Weighted clusters for a compass–Heisenberg-type model on the lonsdaleite lattice, K = (1, 1), J = 0.1

Spins 1/2 with Pauli matrices σ = (X, Y, Z) sit on the infinite lonsdaleite lattice (hexagonal diamond). Its 3D cell has four sites (A1 to A4), and A4(−1,0,0) is A4 shifted by (−1,0,0) cells. Each cell's eight bonds form two symmetry classes:
class 1, K₁ = 1: x-bonds A1–A4, A1–A4(−1,0,0), A1–A4(0,1,0); y-bonds A2–A3, A2–A3(−1,0,0), A2–A3(0,1,0) (making sheets)
class 2, K₂ = 1: z-bonds A1–A2, A3–A4(0,0,1) (making dimers)
H = Σ K σᵞᵢσᵞⱼ + J Σ σᵢ·σⱼ counts each bond once, with J = 0.1. Here γ is the bond's own axis. Bound the ground-state energy per site, e.

Bounds are rounded outwards (lower ones down, upper ones up). Unless stated otherwise, gaps and percentages come from the printed numbers.

Let k₁, k₂ be the means of ⟨σᵞσᵞ⟩ over each class and c₁, c₂ those of ⟨σ·σ⟩ over each class. Then e = 1.5 k₁ + 0.5 k₂ + 0.15 c₁ + 0.05 c₂. A symmetry that permutes the bonds' axes permutes X, Y and Z with them, by a rotation that includes time reversal if the permutation is odd. One bond is diagonal in Bell states, with levels −1.3, −0.9, 1.1, 1.1. Term by term, e ≥ −2 × 1.3 = −2.6000.

Any state bounds e from above. These repeat a unit along the given cell vectors, perhaps with commuting or disjoint gates on top, so that interval arithmetic can evaluate them on the infinite lattice.
optimized unit | repeated by | e ≤
four unentangled spins | (1,0,0) (0,1,0) (0,0,1) | −1.6516
four spins with 8 commuting gates exp(−iθSᶻSᶻ), one a bond, in local axes | (1,0,0) (0,1,0) (0,0,1) | −1.7047
one 16-site cluster | (1,2,0) (1,0,1) (1,0,−1) | −1.6849
one 16-site cluster joined by four 4-site gates | (2,2,0) (1,−1,0) (0,1,1) | −1.7047

For Anderson's cluster bound, spread one cell's total couplings, 6 for k₁, 2 for k₂, 0.6 for c₁ and 0.2 for c₂, over the matching terms in a cluster, to make an operator W. Averaged over its symmetry copies, ⟨W⟩ = 4e in the ground state, so e ≥ λ/4 for its lowest eigenvalue λ. The weights can be tuned, and other terms added with weights that cancel over equivalent places, since neither changes that average. These are six of 44 clusters tried with tuned weights, each the best trade-off of bound and simplicity in its size range, except V, picked as a weaker contrast:
I, a class-2 bond with three of its six neighbours: A1, A2, A3, A4(−1,0,0), A4(0,1,0)
II, a class-2 bond with five of its six neighbours: A1, A2, A3(−1,0,0), A3(0,1,0), A4(−1,0,0), A4(0,1,0), A4
III, A1 with its four neighbours and four further sites: A1, A2, A4, A4(−1,0,0), A4(0,1,0), A3(0,0,−1), A3(−1,0,−1), A3(0,1,−1), A2(0,0,−1)
IV, A1 with its four neighbours and five further sites: A1, A2, A4, A4(−1,0,0), A4(0,1,0), A3(0,0,−1), A3(−1,0,−1), A3(0,1,−1), A2(0,0,−1), A1(0,0,−1)
V, A1 with its four neighbours and six further sites: A1, A2, A4, A4(−1,0,0), A4(0,1,0), A1(1,0,0), A1(−1,0,0), A1(0,1,0), A1(0,−1,0), A1(1,1,0), A1(−1,−1,0)
VI, A1 with its four neighbours and eight further sites: A1, A2, A4, A4(−1,0,0), A4(0,1,0), A3(0,0,−1), A3(−1,0,−1), A3(0,1,−1), A2(0,0,−1), A1(0,0,−1), A3, A3(−1,0,0), A3(0,1,0)

The table has certified lower bounds on e, with the number of free weights in brackets. The gap is from a row's best bound to the best trial state's energy, relative to that energy's magnitude, 1.7047.
cluster | sites | bonds by class | equal weights | tuned weights | added pair terms | added four-site terms | gap | seconds
I | 5 | 3+1 | −1.8602 | −1.7811 (2) | −1.7737 (9) | −1.7737 (17) | 4.0% | 0.2
II | 7 | 5+1 | −1.7650 | −1.7623 (4) | −1.7586 (26) | not run | 3.2% | 0.4
III | 9 | 6+4 | −1.7455 | −1.7269 (4) | −1.7138 (20) | not run | 0.53% | 0.5
IV | 10 | 6+5 | −1.7371 | −1.7187 (2) | −1.7136 (7) | −1.7136 (13) | 0.52% | 0.8
V | 11 | 9+1 | −1.9773 | −1.8129 (2) | −1.7129 (15) | not run | 0.48% | 3
VI | 13 | 9+5 | −1.7468 | −1.7176 (8) | −1.7132 (51) | not run | 0.50% | 58
On V, tuned weights close 60% of the gap from −1.9773 and added pair terms 37%.

Number the sites of IV from 1 to 10. Each row's terms share its weight evenly.
for | terms | equal weight | mean in a ground state of that W | tuned weight
k₁ | 1–3, 1–4, 1–5, 6–9, 7–9, 8–9 | 6 | −0.956 | 6
k₂ | 1–2, 9–10 | 0.8 | −0.157 | 1.1
k₂ | 3–6, 4–7, 5–8 | 1.2 | −0.210 | 0.9
c₁ | 1–3, 1–4, 1–5, 6–9, 7–9, 8–9 | 0.6 | −1.149 | 0.6
c₂ | 1–2, 9–10 | 0.08 | −1.282 | 0
c₂ | 3–6, 4–7, 5–8 | 0.12 | −0.341 | 0.2
Equal weights let c₂ be −1.282 on 1–2 but −0.341 on the equivalent 3–6. Tuning gives these two terms the weights 0 and 0.067, and both means become −0.452 in a mixture of the tuned W's lowest states. With these rounded weights, interval Cholesky factorization proves W ≥ −6.8755, so e ≥ −1.7189. The table's −1.7187 comes from a separate certificate, with the weights tuned to seven decimals.

That optimum still tells apart operators that the lattice makes equivalent. Added terms equalize the sets (a) and (b) in turn, each the best of up to four tried, using three of the five further free weights.
set | added terms | mean just before its turn | weight
(a) | X₁X₂, Y₉Y₁₀ | −0.227 | −0.12
(a) | X₉X₁₀, Y₁Y₂ | −0.038 | 0.21
(a) | X₃X₆, X₄X₇, X₅X₈, Y₃Y₆, Y₄Y₇, Y₅Y₈ | −0.133 | −0.09
(b) | Z₁Z₆, Z₁Z₇, Z₁Z₈, Z₃Z₉, Z₄Z₉, Z₅Z₉ | 0.027 | −0.19
(b) | Z₂Z₃, Z₂Z₄, Z₂Z₅, Z₆Z₁₀, Z₇Z₁₀, Z₈Z₁₀ | 0.071 | 0.19
The six earlier weights are now 6, 1.07, 0.93, 0.6, 0.07, 0.13. With this rounding, W ≥ −6.8545, so e ≥ −1.7137, a gain of 0.0052. With unrounded weights, the two steps bring 78% and 22% of the gain. The table's −1.7136 comes from a separate certificate, with all seven free weights tuned to seven decimals.

The best lower bound is the table's entry for V with added pair terms, whose certificate isn't printed. So −1.7129 ≤ e ≤ −1.7047, which is 0.0531 to 0.0613 below the unentangled state's −1.6516. Diagonalizing 16 sites with periods (2,0,0) (1,2,0) (0,0,1) gives an uncertified −1.7057.
uncertified mean | optimum of cluster V | best trial state | difference × coefficient in e
k₁ | −0.9551 | −0.9661 | −0.0165
k₂ | −0.1983 | −0.1683 | 0.0150
c₁ | −1.1055 | −1.0548 | 0.0076
c₂ | −0.3055 | −0.2665 | 0.0020
The last column adds up to 0.0081, which differs from cluster V's gap of 0.0082 owing to rounding.

Retuning cluster IV, without added terms, at other values of J gives these bounds, beside its uncertified means:
J | e ≥ | k₁ | k₂ | c₁ | c₂
−0.5 | −1.4985 | −0.51 | −0.48 | 0.51 | 0.48
−0.3 | −1.3735 | −0.74 | −0.38 | 0.06 | 0.34
−0.1 | −1.4160 | −0.94 | −0.20 | −0.66 | 0.15
0.3 | −2.1886 | −0.85 | −0.27 | −1.42 | −0.95
0.5 | −2.7294 | −0.78 | −0.33 | −1.50 | −1.06
0.9 | −3.8627 | −0.72 | −0.41 | −1.54 | −1.12
Used as a trial state at another J, the original ground state has energy e + (1.5 c₁ + 0.5 c₂)(J − 0.1), which can't be below that row's bound. Since e ≤ −1.7047, J = 0.3 gives 1.5 c₁ + 0.5 c₂ ≥ (−2.1886 + 1.7047)/0.2 ≥ −2.420 and J = −0.1 gives 1.5 c₁ + 0.5 c₂ ≤ (−1.4160 + 1.7047)/(−0.2) ≤ −1.443.